Magnetization curves of an Ising model on the simple cubic lattice, with J₁, J₂, J₄ and J₅

The infinite simple cubic lattice consists of the integer points (x, y, z), with metric R² = x² + y² + z². Each site has a spin σ = ±1, and H = Σ J σᵢσⱼ, counting each pair once, with couplings labelled by symmetry class.

class | R² | example | pairs per site
1 | 1 | (0,0,0) to (1,0,0) | 3
2 | 2 | (0,0,0) to (1,1,0) | 6
4 | 4 | (0,0,0) to (2,0,0) | 3
5 | 5 | (0,0,0) to (2,1,0) | 12

Bound the least energy per site E₀ at each magnetization M from 0 to 1/2, for (J₁, J₂, J₄, J₅) = (8, 3, 1, −1).

With spatial averages M = ⟨σ⟩ and C = ⟨σᵢσⱼ⟩, the energy per site is E = 3J₁C₁ + 6J₂C₂ + 3J₄C₄ + 12J₅C₅. An inequality that holds in every state of a small cluster can be averaged over all the cluster's symmetry images. That makes it a linear constraint on these moments in any configuration, periodic or not. Below, a, b, c, … are the values on a cluster's sites, in order, and brackets give the classes of their pairs. Coexisting domains of two structures attain the chord between their points (M, E). Kanamori's method proves a chord to be E₀ by writing E minus the chord as a sum of nonnegative terms.

For (8, 3, 1, −1), E = 24C₁ + 18C₂ + 3C₄ − 12C₅. A search of periodic cells suggests these structures, with moments (M, C₁, C₂, C₄, C₅):
I: σ = −1 only where x + 2y − z ≡ 0, 1 mod 4 (4-site cell); (0, −1/3, 0, −1/3, 1/3); E = −13
II: σ = −1 only at (0,0,0), (2,1,0), (0,2,0), (2,0,1), (0,1,1), (0,0,2), with periods (1,1,1), (−1,3,−1), (−1,−1,3) (16-site cell); (1/4, −1/4, 0, 0, 1/4); E = −9
III: σ = −1 only where x + y − z ≡ 0 mod 3 (3-site cell); (1/3, −1/3, 1/3, −1/3, 1/3); E = −7
IV: σ = −1 only at (0,0,0), (2,1,0), (1,2,0), (1,0,1), (3,1,1), (0,2,1), (1,1,2), (0,1,3), with periods (2,2,2), (2,−2,2), (−2,2,2) (32-site cell); (1/2, 0, 1/4, 0, 1/2); E = −3/2

On the square a (0,0,0), b (1,0,0), c (0,1,0), d (1,1,0) [ab, ac, bd, cd in class 1; ad, bc in 2], ⟨(a+b+c+d−1)²⟩ = 5 − 8M + 8C₁ + 4C₂ ≥ 1, as the sum is odd, so L₁ = 1 − 2M + 2C₁ + C₂ ≥ 0.
On the 6-site cluster a (0,−1,0), b (−1,0,0), c (0,0,0), d (1,0,0), e (0,1,0), f (0,0,2) [ac, bc, cd, ce in 1; ab, ad, be, de in 2; ae, bd, cf in 4; af, bf, df, ef in 5], ⟨(a+b+c+d+e−f−1)²⟩ = 7 − 8M + 8C₁ + 8C₂ + 2C₄ − 8C₅ ≥ 1, so L₂ = 3 − 4M + 4C₁ + 4C₂ + C₄ − 4C₅ ≥ 0.
On a (0,0,−2), b (0,0,−1), c (0,−2,0), d (0,−1,0), e (−2,0,0), f (−1,0,0), g (0,0,0), k (1,0,0), l (2,0,0), m (0,1,0), o (0,2,0), p (0,0,1), r (0,0,2), add these lines, whose means follow the arrows:
  −3(b + d + f + k + m + p) − 6g → −24M
  6(bg + dg + fg + gk + gm + gp) + ab + cd + ef + kl + mo + pr → 42C₁
  2(bd + bf + bk + bm + df + dk + dp + fm + fp + km + kp + mp) → 24C₂
  4(bp + dm + fk) − (ag + cg + eg + gl + go + gr) → 6C₄
  −(ad + af + ak + am + bc + be + bl + bo + cf + ck + cp + de + dl + dr + em + ep + fo + fr + ko + kr + lm + lp + mr + op) → −24C₅
Over 2¹³ states the least sum is −24, so L₃ = 4 − 4M + 7C₁ + 4C₂ + C₄ − 4C₅ ≥ 0.
On a cluster of 16 sites, optimized weights (not listed), checked on all 2¹⁶ states, give L₄ = 17 − 20M + 36C₁ + 28C₂ + 3C₄ − 12C₅ ≥ 0.
Chord I–II is not proved: E − (16M − 119/9) = (2/3)L₁ + (10/9)L₂ + (8/9)L₃ + (1/3)L₄ ≥ 0 falls 2/9 short.
Chord II–III is exact, as E − (24M − 15) = 6L₁ + 3L₂ ≥ 0.
On the sites of L₂, ⟨(a+b+2c+d+e−f−2)²⟩ = 13 − 20M + 16C₁ + 8C₂ − 8C₅ ≥ 1, so L₅ = 3 − 5M + 4C₁ + 2C₂ − 2C₅ ≥ 0.
On the centred octahedron a (0,0,−1), b (0,−1,0), c (−1,0,0), d (0,0,0), e (1,0,0), f (0,1,0), g (0,0,1) [ad, bd, cd, de, df, dg in 1; ab, ac, ae, af, bc, be, bg, cf, cg, ef, eg, fg in 2; ag, bf, ce in 4], ⟨(a+b+c+2d+e+f+g−3)²⟩ = 19 − 48M + 24C₁ + 24C₂ + 6C₄ ≥ 1, so L₆ = 3 − 8M + 4C₁ + 4C₂ + C₄ ≥ 0.
Chord III–IV is exact, as E − (33M − 18) = (3/2)L₂ + 3L₅ + (3/2)L₆ ≥ 0.

So in a field, with energy E − hM, M = 1/3 for 24 < h < 33. This leaves out the structures next to an unproved chord. A linear program at fixed M also bounds E₀, starting from the range that the one-site moment leaves each term alone (Fréchet's inequalities). The table gives its bound at the M of I, II, III and IV as larger clusters are admitted, and the worst gap there, relative to the 13 by which I beats a random arrangement with the same M, which has E = 0.

M | 0 | 1/4 | 1/3 | 1/2 | gap
each term alone (Fréchet) | −57 | −69/2 | −27 | −12 | 338%
plus L on ≤ 4 sites | −33 | −45/2 | −19 | −12 | 154%
plus L on ≤ 6 sites | −15 | −9 | −7 | −3 | 15%
plus L on ≤ 7 sites | −15 | −9 | −7 | −3/2 | 15%
plus L on ≤ 13 sites | −15 | −9 | −7 | −3/2 | 15%
plus L on ≤ 16 sites | −13 | −9 | −7 | −3/2 | 0

The searches whose results were kept took 2 s.